Certifying the spin gap of a 12-site piece of the square lattice in the attractive Hubbard model

The sites, with one orbital each, lie on a square grid:

 1   2   3   4   5   6
     7   8   9  10  11  12

The 15 nearest-neighbour bonds are 1–2–3–4–5–6, 7–8–9–10–11–12, 2–7, 3–8, 4–9, 5–10 and 6–11. The Hamiltonian is H = −Σ tᵢⱼhᵢⱼ + U Σ nᵢ↑nᵢ↓, where hᵢⱼ = Σσ (c†ᵢσ cⱼσ + h.c.) hops along a bond. The hopping tᵢⱼ is 0.5 on 2–7 and 6–11, and 1 on the other bonds, with U = −4.

For 11 electrons in this finite lattice model, E(S) is the lowest energy with total spin S. Which spin lies lowest, and by how much?

Bounds are rounded outwards (lower ones down, upper ones up). Gaps and percentages come from the rounded numbers.

The one-electron levels are ±2.6878, ±1.9063, ±1.1366, ±1, ±0.4574 and ±0.3754, so 11 free electrons leave an open shell, with one in the orbital at −0.3754. Site by site, the frontier orbital is (0.43, 0.16, −0.43, −0.29, 0.03, −0.13, 0.13, −0.03, 0.29, 0.43, −0.16, −0.43) at −0.3754. The table has the first four of the six possible spins.

S | multiplets | free electrons | E(S) ≤ (Lanczos vector)
1/2 | 339,768 | −14.75 | −28.138
3/2 | 283,140 | −13.92 | −25.657
5/2 | 94,380 | −12.46 | −21.850
7/2 | 13,728 | −10.32 | −17.099

The trial states suggest Δ = E(3/2) − E(1/2) ≈ 2.481, but a positive lower bound on Δ needs a lower bound on E(3/2) above −28.138. We minimize ⟨H⟩ over moments for which ⟨A†B⟩ is a positive semidefinite matrix, and verify the dual solution in interval arithmetic. The sector enters as ⟨A†Z⟩ = 0 for Z = Σnᵢ − 11 and the total Sᶻ − S and S⁺, which annihilate a multiplet's top state. Moments are averaged over the symmetry (1↔12, 2↔11, 3↔10, 4↔9, 5↔8, 6↔7). Rung 0 draws A and B from 1, cᵢσ, nᵢ, nᵢ↑nᵢ↓, cᵢ↑cᵢ↓ and the spins Sᵢ, and each later rung adds a family, all together with adjoints, spin-rotated images and i ↔ j.

rung | added | moments | seconds | E(1/2) ≥ | E(3/2) ≥ | Δ ≥ | Δ ≤
0 | – | 468 and 468 | 0.4 | −34.752 | −29.919 | −1.781 | 9.095
1 | nᵢ↓cᵢ↑ on the 12 sites | 672 and 672 | 0.6 | −29.635 | −27.057 | 1.081 | 3.978
2 | c†ⱼ↓cᵢ↑cᵢ↓ on the 15 bonds | 1654 and 1654 | 6.1 | −29.405 | −26.688 | 1.450 | 3.748
3 | nᵢcⱼ↑ on the 15 bonds | 3296 and 3296 | 24 | −28.875 | −26.206 | 1.932 | 3.218

Rung 1 is the first to prove Δ > 0, and the last bracket is 52% as wide as the expected gap. For the other spins, rung 0 without the condition on S⁺ gives E(S) ≥ −24.462 for all S ≥ 5/2. So the ground state is a doublet, and these bounds put every other spin at least 1.932 higher. The differences of each rung's two lower bounds, 2.578, 2.717 and 2.669 from rung 1 on, are only estimates. At rung 2, a rotation-invariant mixture with only ⟨S²⟩ ≥ 15/4 has 851 moments and gives E(3/2) ≥ −29.987, a loss of 3.299. Keeping Sᶻ = 3/2 but dropping the condition on S⁺ gives −26.688, with no loss at these digits.

Some uncertified moments at rung 3, beside the symmetry-averaged trial states', are:

moment | S = 1/2, optimum | S = 1/2, trial | S = 3/2, optimum | S = 3/2, trial
⟨Sᶻ₁⟩ | 0.025 | 0.036 | 0.104 | 0.118
⟨Sᶻ₂⟩ | 0.035 | 0.041 | 0.116 | 0.107
⟨Sᶻ₃⟩ | 0.055 | 0.084 | 0.144 | 0.168
⟨Sᶻ₄⟩ | 0.057 | 0.060 | 0.136 | 0.147
⟨Sᶻ₅⟩ | 0.046 | 0.018 | 0.130 | 0.112
⟨Sᶻ₆⟩ | 0.032 | 0.011 | 0.121 | 0.098
⟨h₁₂⟩ | 1.195 | 1.233 | 1.141 | 1.196
⟨h₂₃⟩ | 0.874 | 0.853 | 0.939 | 0.994
⟨h₂₇⟩ | 0.356 | 0.226 | 0.471 | 0.258
⟨h₃₄⟩ | 0.897 | 0.936 | 0.816 | 0.752
⟨h₃₈⟩ | 0.683 | 0.582 | 0.712 | 0.648
⟨h₄₅⟩ | 0.843 | 0.687 | 0.847 | 0.878
⟨h₄₉⟩ | 0.699 | 0.755 | 0.758 | 0.762
⟨h₅₆⟩ | 1.054 | 1.201 | 1.019 | 1.053
electrons per orbital at −1.1366 | 1.732 | 1.739 | 1.750 | 1.799
electrons per orbital at −1.0000 | 1.712 | 1.721 | 1.643 | 1.771
electrons per orbital at −0.4574 | 1.252 | 1.565 | 1.086 | 0.958
electrons per orbital at −0.3754 | 1.194 | 0.952 | 1.083 | 1.010
electrons per orbital at 0.3754 | 0.359 | 0.221 | 0.702 | 0.959

For other values of U the first rungs give these lower bounds on Δ.

U | E(1/2) ≤ | E(3/2) ≤ | difference | rung 1 | rung 2
−8 | −45.719 | −40.112 | 5.607 | 3.446 | 3.999
−2 | −20.660 | −19.241 | 1.419 | 0.736 | 0.927
1 | −12.483 | −11.811 | 0.672 | 0.357 | 0.433
2 | −10.660 | −10.103 | 0.557 | −0.232 | −0.099
4 | −8.138 | −7.756 | 0.382 | −1.122 | −0.965
8 | −5.719 | −5.513 | 0.206 | −1.879 | −1.751
16 | −4.125 | −4.050 | 0.075 | −2.193 | −2.111